Young-diagram inequalities for the SU(5) J₁–J₂ chain

For each n ∈ ℤ, the site aₙ has five states (colours), P swaps two sites, and

H = Σₙ [4 P(aₙ, aₙ₊₁) + P(aₙ, aₙ₊₂)].

Bound the ground-state energy per site, e, in exact rationals.

Bounds and percentage ranges are rounded outwards (lower ends down, upper ends up), but values after ≈ are rounded to the nearest. The gap and percentages come from the printed bounds.

Averaged over n, let x = ⟨P(aₙ, aₙ₊₁)⟩ and y = ⟨P(aₙ, aₙ₊₂)⟩, so that e = 4x + y. A block here is two groups of sites, with one coupling inside each and one between them. The sum P(A) of all swaps in a group equals Σ(column − row) over the boxes of its Young diagram, which has at most five rows and is written by row lengths. The swaps across are P(A; B) = P(A ∪ B) − P(A) − P(B), and α⊗β → γ gives the diagrams of A, B and A ∪ B. A block's lowest level is a linear inequality on the means, and a linear program combines these.

Single bonds give x ≥ −1 and y ≥ −1, so e ≥ −4 − 1 = −5. Such blocks of three, four, five or six gain nothing in x and y alone.

Bring in the uncoupled p = ⟨P(aₙ, aₙ₊₃)⟩, which must cancel in the end:
- 2P(a₁, a₃; a₂) − P(a₁, a₃) is least for [11]⊗[1] → [111], at 2(−3 + 1) − (−1) = −3, tied with [2]⊗[1] → [21], so 4x − y ≥ −3.
- 2P(a₁, a₄; a₂) − P(a₁, a₄) is least for [11]⊗[1] → [111], at 2(−3 + 1) − (−1) = −3, tied with [2]⊗[1] → [21], so 2x + 2y − p ≥ −3.
- P(a₁, a₂, a₅, a₆; a₃, a₄) − P(a₃, a₄) is least for [1111]⊗[2] → [21111], at (−9 + 6 − 1) − 1 = −5, tied with [211]⊗[11] → [21111], [211]⊗[2] → [2211] and [22]⊗[2] → [222], so x + 4y + 2p ≥ −5.
Then e = (27/37)(4x − y) + (16/37)(2x + 2y − p) + (8/37)(x + 4y + 2p) ≥ −81/37 − 48/37 − 40/37 = −169/37 ≈ −4.5676. An optimal point is x = −35/37, y = −29/37, p = −17/37.

All two-group blocks of up to six among seven consecutive sites, with 6 unknowns, give e ≥ −159/35 ≈ −4.5429 from 4 inequalities, a separate certificate that is not printed. The uncoupled p was picked with hindsight, by trying subsets of the means in this program's certificate.

From above, take products of antisymmetrized blocks. A swap is −1 inside one, and between blocks its mean is the chance of equal colours. Periods of 1, 2, 3, 4 and 5 sites were searched.
- Single sites, repeated every three sites: give colour 1 to a₁, colour 2 to a₂ and colour 3 to a₃. Then x = 0 and y = 0, so e ≤ 0.
- Pairs, repeated every four sites: antisymmetrize a₁a₂ in colours {1, 2} and a₃a₄ in colours {3, 4}. Then x = (−2×1 + 2×0)/4 = −1/2 and y = 0, so e ≤ −2.
- Up to five sites, repeated every five sites: antisymmetrize a₁a₂a₃a₄a₅ in a singlet. Then x = (−4×1 + 1/5)/5 = −19/25 and y = (−3×1 + 2×1/5)/5 = −13/25, so e ≤ −89/25 = −3.56.

Numerically, weighted clusters of 7 sites certify e ≥ −4.377 (0.9 s), and a matrix-product state of bond dimension 32 certifies e ≤ −4.036 (6 s). The gap between the rational bounds −159/35 (from all two-group blocks) and −89/25 is 0.983, about 20% of the best upper bound's depth below the infinite-temperature energy of 1. By the numerical bounds, the rational lower bound's own error is 16 to 52% of that gap.

The matrix-product state has x = −0.874, y = −0.539 and p = −0.124 (uncertified).